The order of levels in a linear-plus-quadratic potential in three dimensions

(a) A particle in three dimensions has H = −∇² + V with V = r²/2 + 2r (ħ²/2m = 1). Let E(n, ℓ) be the level with n radial nodes and angular momentum ℓ ≥ 0. Place E(1, 1) among the nodeless levels E(0, ℓ).
(b) As in (a), with V = 9r² + 2r.

Bounds are rounded outwards (lower ones down, upper ones up). Percentages come from the rounded numbers as printed.

(a) Sector ℓ = 1. Writing ψ = rYf(r), with Y a spherical harmonic, makes f a radial function in 5 dimensions, with ∇²f = f″ + 4f′/r and weight r⁴. Let ξ = P exp(−∫W dr) have one node. States that vanish at ξ's node form a subspace of codimension one, on which Barta's argument works on each side, so E(1, 1) ≥ inf U with U = Hξ/ξ = V + div W − W² + (2WP′ − ∇²P)/P and div W = W′ + 4W/r. W is chosen to cancel the pole, and primes mean d/dr. Take P = r − 3/2 and W = 2r/3 + 1/3. Then
  2WP′ − ∇²P = 4r/3 + 2/3 − 4/r = (4/3 + 8/(3r))(r − 3/2)
  V + div W − W² = r²/18 + 14r/9 + 29/9 + 4/(3r)
  U = r²/18 + 14r/9 + 41/9 + 4/r
  r(U − 29/3) = r³/18 + 14r²/9 − 46r/9 + 4 = (r − 3/2)²(r/18 + 719/432) + (25/432)(r − 21/10)² ≥ 0
so E(1, 1) ≥ 29/3 > 9.66.

Take φ = r² e^(−3r) and the orthogonal χ = (r − 3/2)φ. Matrix elements are taken as (g, Hh) = ∫(g′h′ + Vgh). Averaging over the normalized φ², ⟨rⁿ⁺¹⟩/⟨rⁿ⟩ = (n + 9)/6, so ⟨1/r²⟩ = 9/14, ⟨1/r⟩ = 3/4, ⟨r⟩ = 3/2, ⟨r²⟩ = 5/2, ⟨r³⟩ = 55/12 and ⟨r⁴⟩ = 55/6. Then
  (φ, Hφ) = ⟨r²/2 + 2r + 9 − 12/r + 4/r²⟩ = 5/4 + 3 + 9 − 9 + 18/7 = 191/28
  (φ, Hχ) = ⟨r³/2 + 5r²/4 + 6r − 57/2 + 24/r − 6/r²⟩ = 55/24 + 25/8 + 9 − 57/2 + 18 − 27/7 = 5/84
  (χ, Hχ) = ⟨r⁴/2 + r³/2 + 33r²/8 − 81r/2 + 297/4 − 45/r + 9/r²⟩ = 55/12 + 55/24 + 165/16 − 243/4 + 297/4 − 135/4 + 81/14 = 305/112
  ‖χ‖² = ⟨r² − 3r + 9/4⟩ = 5/2 − 9/2 + 9/4 = 1/4
The Ritz values solve (E − 191/28)(E − 305/28) = 25/1764, so E(0, 1) ≤ 62/7 − √((57/28)² + 25/1764) = 62/7 − √29341/84 < 6.82 and E(1, 1) ≤ 62/7 + √((57/28)² + 25/1764) = 62/7 + √29341/84 < 10.90.

Sector ℓ = 2, where ψ = r²f(r) times a harmonic and the weight is r⁶. The state f = e^(−a²r²/2) has ⟨rⁿ⁺²⟩/⟨rⁿ⟩ = (n + 7)/(2a²) and ⟨r⟩ = 16/(5√π·a), and kinetic energy 7a²/2. So ⟨H⟩ = 7a²/2 + 7/(4a²) + 32/(5√π·a), which has a minimum near a = 1.00, and a = 1 gives E(0, 2) ≤ 7/2 + 7/4 + 32/(5√π) = 21/4 + 32/(5√π) < 8.87.

Sector ℓ = 4, where ψ = r⁴f(r) times a harmonic and the weight is r¹⁰. Here H ≥ inf U with U = V + div W − W² and div W = W′ + 10W/r. For W = 2,
  div W = 20/r and W² = 4
  U = r²/2 + 2r − 4 + 20/r
  r(U − 71/6) = r³/2 + 2r² − 95r/6 + 20 = (1/2)r(r − 2)² + 4(r − 107/48)² + 71/576 ≥ 0
so E(0, 4) ≥ 71/6 > 11.83.

So E(0, 2) < E(1, 1) < E(0, 4), with 9.66 ≤ E(1, 1) ≤ 10.90, a width of 32% of its numerical height above E(0, 1). These bounds don't place E(0, 3). Numerically (uncertified), E(1, 1) ≈ 10.658, E(0, 1) ≈ 6.747, E(0, 2) ≈ 8.857, E(0, 3) ≈ 10.871 and E(0, 4) ≈ 12.821.

(b) Sector ℓ = 1. Writing ψ = rYf(r), with Y a spherical harmonic, makes f a radial function in 5 dimensions, with ∇²f = f″ + 4f′/r and weight r⁴. The isotonic potential V₀ = 9r² − 14/(25r²) has levels eₙ = 3(4n + 23/5). Since
  r²(V − V₀ − 12/5) = 2r³ − 12r²/5 + 14/25 = (r − 4/5)²(2r + 4/5) + 6/125 ≥ 0
min–max gives E(1, 1) ≥ 129/5 + 12/5 = 141/5.

Take φ = r³ e^(−6r) and the orthogonal χ = (r − 11/12)φ. Averaging over the normalized φ², ⟨rⁿ⁺¹⟩/⟨rⁿ⟩ = (n + 11)/12, so ⟨1/r²⟩ = 8/5, ⟨1/r⟩ = 6/5, ⟨r⟩ = 11/12, ⟨r²⟩ = 11/12, ⟨r³⟩ = 143/144 and ⟨r⁴⟩ = 1001/864. Then
  (φ, Hφ) = ⟨9r² + 2r + 36 − 36/r + 9/r²⟩ = 33/4 + 11/6 + 36 − 216/5 + 72/5 = 1037/60
  (φ, Hχ) = ⟨9r³ − 25r²/4 + 205r/6 − 75 + 45/r − 33/(4r²)⟩ = 143/16 − 275/48 + 2255/72 − 75 + 54 − 66/5 = 59/180
  (χ, Hχ) = ⟨9r⁴ − 29r³/2 + 1915r²/48 − 8087r/72 + 493/4 − 209/(4r) + 121/(16r²)⟩ = 1001/96 − 4147/288 + 21065/576 − 88957/864 + 493/4 − 627/10 + 121/10 = 19781/8640
  ‖χ‖² = ⟨r² − 11r/6 + 121/144⟩ = 11/12 − 121/72 + 121/144 = 11/144
The Ritz values solve (E − 1037/60)(E − 19781/660) = 3481/2475, so E(0, 1) ≤ 2599/110 − √((4187/660)² + 3481/2475) < 17.18 and E(1, 1) ≤ 2599/110 + √((4187/660)² + 3481/2475) < 30.09.

Sector ℓ = 2, where ψ = r²f(r) times a harmonic and the weight is r⁶. The state f = e^(−a²r²/2) has ⟨rⁿ⁺²⟩/⟨rⁿ⟩ = (n + 7)/(2a²) and ⟨r⟩ = 16/(5√π·a), and kinetic energy 7a²/2. So ⟨H⟩ = 7a²/2 + 63/(2a²) + 32/(5√π·a), which has a minimum near a = 1.77, and a = 5/3 gives E(0, 2) ≤ 175/18 + 567/50 + 96/(25√π) < 23.23.

Sector ℓ = 4, where ψ = r⁴f(r) times a harmonic and the weight is r¹⁰. Here H ≥ inf U with U = V + div W − W² and div W = W′ + 10W/r. For W = 3r,
  div W = 33 and W² = 9r²
  U = 2r + 33
  U − 33 = 2r ≥ 0
so E(0, 4) ≥ 33.

So E(0, 2) < E(1, 1) < E(0, 4), with 28.20 ≤ E(1, 1) ≤ 30.09, a width of 15% of its numerical height above E(0, 1). These bounds don't place E(0, 3). Numerically (uncertified), E(1, 1) ≈ 29.235, E(0, 1) ≈ 16.712, E(0, 2) ≈ 23.059, E(0, 3) ≈ 29.357 and E(0, 4) ≈ 35.621.